The order of levels in a quadratic-plus-sextic potential in three dimensions

(a) A particle in three dimensions has H = −∇² + V with V = r⁶/4 − r²/2 (ħ²/2m = 1). Let E(n, ℓ) be the level with n radial nodes and angular momentum ℓ ≥ 0. Place E(1, 0) among the nodeless levels E(0, ℓ).
(b) As in (a), with V = r⁶/2 − r²/2.
(c) As in (a), with V = r⁶ − r²/2.

Bounds are rounded outwards (lower ones down, upper ones up). Percentages come from the rounded numbers as printed.

(a) Sector ℓ = 0. Here ∇²ψ = ψ″ + 2ψ′/r, with weight r². Let ξ = P exp(−∫W dr) have one node. States that vanish at ξ's node form a subspace of codimension one, on which Barta's argument works on each side, so E(1, 0) ≥ inf U with U = Hξ/ξ = V + div W − W² + (2WP′ − ∇²P)/P and div W = W′ + 2W/r. W is chosen to cancel the pole, and primes mean d/dr. Take P = r² − 1 and W = 13r³/40 + 23r/20 + 1/(40r). Then
  2WP′ − ∇²P = 13r⁴/10 + 23r²/5 − 59/10 = (13r²/10 + 59/10)(r² − 1)
  V + div W − W² = 231r⁶/1600 − 299r⁴/400 − 171r²/800 + 1357/400 + 39/(1600r²)
  U = 231r⁶/1600 − 299r⁴/400 + 869r²/800 + 3717/400 + 39/(1600r²)
  r²(U − 287/30) = 231r⁸/1600 − 299r⁶/400 + 869r⁴/800 − 329r²/1200 + 39/1600 = (231/1600)(r⁴ − 598r²/231 + 1/3)² + (3/160)(r² − 2/3)² + 137r⁴/36960 ≥ 0
so E(1, 0) ≥ 287/30 > 9.56.

Take φ = e^(−r²) and the orthogonal χ = (r² − 3/4)φ. Matrix elements are taken as (g, Hh) = ∫(g′h′ + Vgh). Averaging over the normalized φ², ⟨rⁿ⁺²⟩/⟨rⁿ⟩ = (n + 3)/4, so ⟨r²⟩ = 3/4, ⟨r⁴⟩ = 15/16, ⟨r⁶⟩ = 105/64, ⟨r⁸⟩ = 945/256 and ⟨r¹⁰⟩ = 10395/1024. Then
  (φ, Hφ) = ⟨r⁶/4 + 7r²/2⟩ = 105/256 + 21/8 = 777/256
  (φ, Hχ) = ⟨r⁸/4 − 3r⁶/16 + 7r⁴/2 − 53r²/8⟩ = 945/1024 − 315/1024 + 105/32 − 159/32 = −549/512
  (χ, Hχ) = ⟨r¹⁰/4 − 3r⁸/8 + 233r⁶/64 − 53r⁴/4 + 383r²/32⟩ = 10395/4096 − 2835/2048 + 24465/4096 − 795/64 + 1149/128 = 7539/2048
  ‖χ‖² = ⟨r⁴ − 3r²/2 + 9/16⟩ = 15/16 − 9/8 + 9/16 = 3/8
The Ritz values solve (E − 777/256)(E − 2513/256) = 100467/32768, so E(0, 0) ≤ 1645/256 − √((217/64)² + 100467/32768) < 2.61 and E(1, 0) ≤ 1645/256 + √((217/64)² + 100467/32768) < 10.25.

Sector ℓ = 2, where ψ = r²f(r) times a harmonic and the weight is r⁶. The state f = e^(−ar²/2) has ⟨rⁿ⁺²⟩/⟨rⁿ⟩ = (n + 7)/(2a), and kinetic energy 7a/2. So ⟨H⟩ = 7a/2 + 693/(32a³) − 7/(4a), which has a minimum near a = 2.02, and a = 2 gives E(0, 2) ≤ 7 + 693/256 − 7/8 = 2261/256 < 8.84.

Sector ℓ = 3, where ψ = r³f(r) times a harmonic and the weight is r⁸. Here H ≥ inf U with U = V + div W − W² and div W = W′ + 8W/r. For W = 2r,
  div W = 18 and W² = 4r²
  U = r⁶/4 − 9r²/2 + 18
  U − 85/8 = r⁶/4 − 9r²/2 + 59/8 = (r² − 5/2)²(r²/4 + 31/32) + (9/32)(r² − 13/6)² ≥ 0
so E(0, 3) ≥ 85/8 > 10.62.

So E(0, 2) < E(1, 0) < E(0, 3), with 9.56 ≤ E(1, 0) ≤ 10.25, a width of 9.5% of its numerical height above E(0, 0). Numerically (uncertified), E(1, 0) ≈ 9.804, E(0, 0) ≈ 2.542, E(0, 2) ≈ 8.542 and E(0, 3) ≈ 12.321.

(b) Sector ℓ = 0. Here ∇²ψ = ψ″ + 2ψ′/r, with weight r². The harmonic potential V₀ = 4r² has levels eₙ = 2(4n + 3). Since
  V − V₀ + 16/3 = r⁶/2 − 9r²/2 + 16/3 = (1/2)r²(r² − 2)² + 2(r² − 13/8)² + 5/96 ≥ 0
min–max gives E(1, 0) ≥ 14 − 16/3 = 26/3.

Take φ = e^(−5r²/4) and the orthogonal χ = (r² − 3/5)φ. Averaging over the normalized φ², ⟨rⁿ⁺²⟩/⟨rⁿ⟩ = (n + 3)/5, so ⟨r²⟩ = 3/5, ⟨r⁴⟩ = 3/5, ⟨r⁶⟩ = 21/25, ⟨r⁸⟩ = 189/125 and ⟨r¹⁰⟩ = 2079/625. Then
  (φ, Hφ) = ⟨r⁶/2 + 23r²/4⟩ = 21/50 + 69/20 = 387/100
  (φ, Hχ) = ⟨r⁸/2 − 3r⁶/10 + 23r⁴/4 − 169r²/20⟩ = 189/250 − 63/250 + 69/20 − 507/100 = −279/250
  (χ, Hχ) = ⟨r¹⁰/2 − 3r⁸/5 + 593r⁶/100 − 169r⁴/10 + 1207r²/100⟩ = 2079/1250 − 567/625 + 12453/2500 − 507/50 + 3621/500 = 3549/1250
  ‖χ‖² = ⟨r⁴ − 6r²/5 + 9/25⟩ = 3/5 − 18/25 + 9/25 = 6/25
The Ritz values solve (E − 387/100)(E − 1183/100) = 25947/5000, so E(0, 0) ≤ 157/20 − √((199/50)² + 25947/5000) < 3.27 and E(1, 0) ≤ 157/20 + √((199/50)² + 25947/5000) < 12.44.

Sector ℓ = 1, where ψ = rf(r) times a harmonic and the weight is r⁴. The state f = e^(−ar²/2) has ⟨rⁿ⁺²⟩/⟨rⁿ⟩ = (n + 5)/(2a), and kinetic energy 5a/2. So ⟨H⟩ = 5a/2 + 315/(16a³) − 5/(4a), which has a minimum near a = 2.15, and a = 2 gives E(0, 1) ≤ 5 + 315/128 − 5/8 = 875/128 < 6.84.

Sector ℓ = 3, where ψ = r³f(r) times a harmonic and the weight is r⁸. Here H ≥ inf U with U = V + div W − W² and div W = W′ + 8W/r. For W = 2r,
  div W = 18 and W² = 4r²
  U = r⁶/2 − 9r²/2 + 18
  U − 64/5 = r⁶/2 − 9r²/2 + 26/5 = (r² − 7/4)²(r²/2 + 41/32) + (15/32)(r² − 33/20)² ≥ 0
so E(0, 3) ≥ 64/5 = 12.8.

So E(0, 1) < E(1, 0) < E(0, 3), with 8.66 ≤ E(1, 0) ≤ 12.44, a width of 43% of its numerical height above E(0, 0). These bounds don't place E(0, 2). Numerically (uncertified), E(1, 0) ≈ 11.924, E(0, 0) ≈ 3.211, E(0, 1) ≈ 6.506, E(0, 2) ≈ 10.476 and E(0, 3) ≈ 15.020.

(c) Sector ℓ = 0. Here ∇²ψ = ψ″ + 2ψ′/r, with weight r². Let ξ = P exp(−∫W dr) have one node. States that vanish at ξ's node form a subspace of codimension one, on which Barta's argument works on each side, so E(1, 0) ≥ inf U with U = Hξ/ξ = V + div W − W² + (2WP′ − ∇²P)/P and div W = W′ + 2W/r. W is chosen to cancel the pole, and primes mean d/dr. Take P = r² − 2/3 and W = 9r/4. Then
  2WP′ − ∇²P = 9r² − 6 = 9(r² − 2/3)
  V + div W − W² = r⁶ − 89r²/16 + 27/4
  U = r⁶ − 89r²/16 + 63/4
  U − 85/8 = r⁶ − 89r²/16 + 41/8 = r²(r² − 3/2)² + 3(r² − 125/96)² + 119/3072 ≥ 0
so E(1, 0) ≥ 85/8 > 10.62.

Take φ = e^(−3r²/2) and the orthogonal χ = (r² − 1/2)φ. Averaging over the normalized φ², ⟨rⁿ⁺²⟩/⟨rⁿ⟩ = (n + 3)/6, so ⟨r²⟩ = 1/2, ⟨r⁴⟩ = 5/12, ⟨r⁶⟩ = 35/72, ⟨r⁸⟩ = 35/48 and ⟨r¹⁰⟩ = 385/288. Then
  (φ, Hφ) = ⟨r⁶ + 17r²/2⟩ = 35/72 + 17/4 = 341/72
  (φ, Hχ) = ⟨r⁸ − r⁶/2 + 17r⁴/2 − 41r²/4⟩ = 35/48 − 35/144 + 85/24 − 41/8 = −79/72
  (χ, Hχ) = ⟨r¹⁰ − r⁸ + 35r⁶/4 − 41r⁴/2 + 97r²/8⟩ = 385/288 − 35/48 + 1225/288 − 205/24 + 97/16 = 343/144
  ‖χ‖² = ⟨r⁴ − r² + 1/4⟩ = 5/12 − 1/2 + 1/4 = 1/6
The Ritz values solve (E − 341/72)(E − 343/24) = 6241/864, so E(0, 0) ≤ 685/72 − √((43/9)² + 6241/864) < 4.04 and E(1, 0) ≤ 685/72 + √((43/9)² + 6241/864) < 15.00.

Sector ℓ = 1, where ψ = rf(r) times a harmonic and the weight is r⁴. The state f = e^(−ar²/2) has ⟨rⁿ⁺²⟩/⟨rⁿ⟩ = (n + 5)/(2a), and kinetic energy 5a/2. So ⟨H⟩ = 5a/2 + 315/(8a³) − 5/(4a), which has a minimum near a = 2.57, and a = 3 gives E(0, 1) ≤ 15/2 + 35/24 − 5/12 = 205/24 < 8.55.

Sector ℓ = 3, where ψ = r³f(r) times a harmonic and the weight is r⁸. Here H ≥ inf U with U = V + div W − W² and div W = W′ + 8W/r. For W = 3r,
  div W = 27 and W² = 9r²
  U = r⁶ − 19r²/2 + 27
  U − 78/5 = r⁶ − 19r²/2 + 57/5 = r²(r² − 2)² + 4(r² − 27/16)² + 3/320 ≥ 0
so E(0, 3) ≥ 78/5 = 15.6.

So E(0, 1) < E(1, 0) < E(0, 3), with 10.62 ≤ E(1, 0) ≤ 15.00, a width of 42% of its numerical height above E(0, 0). These bounds don't place E(0, 2). Numerically (uncertified), E(1, 0) ≈ 14.402, E(0, 0) ≈ 3.973, E(0, 1) ≈ 7.953, E(0, 2) ≈ 12.723 and E(0, 3) ≈ 18.169.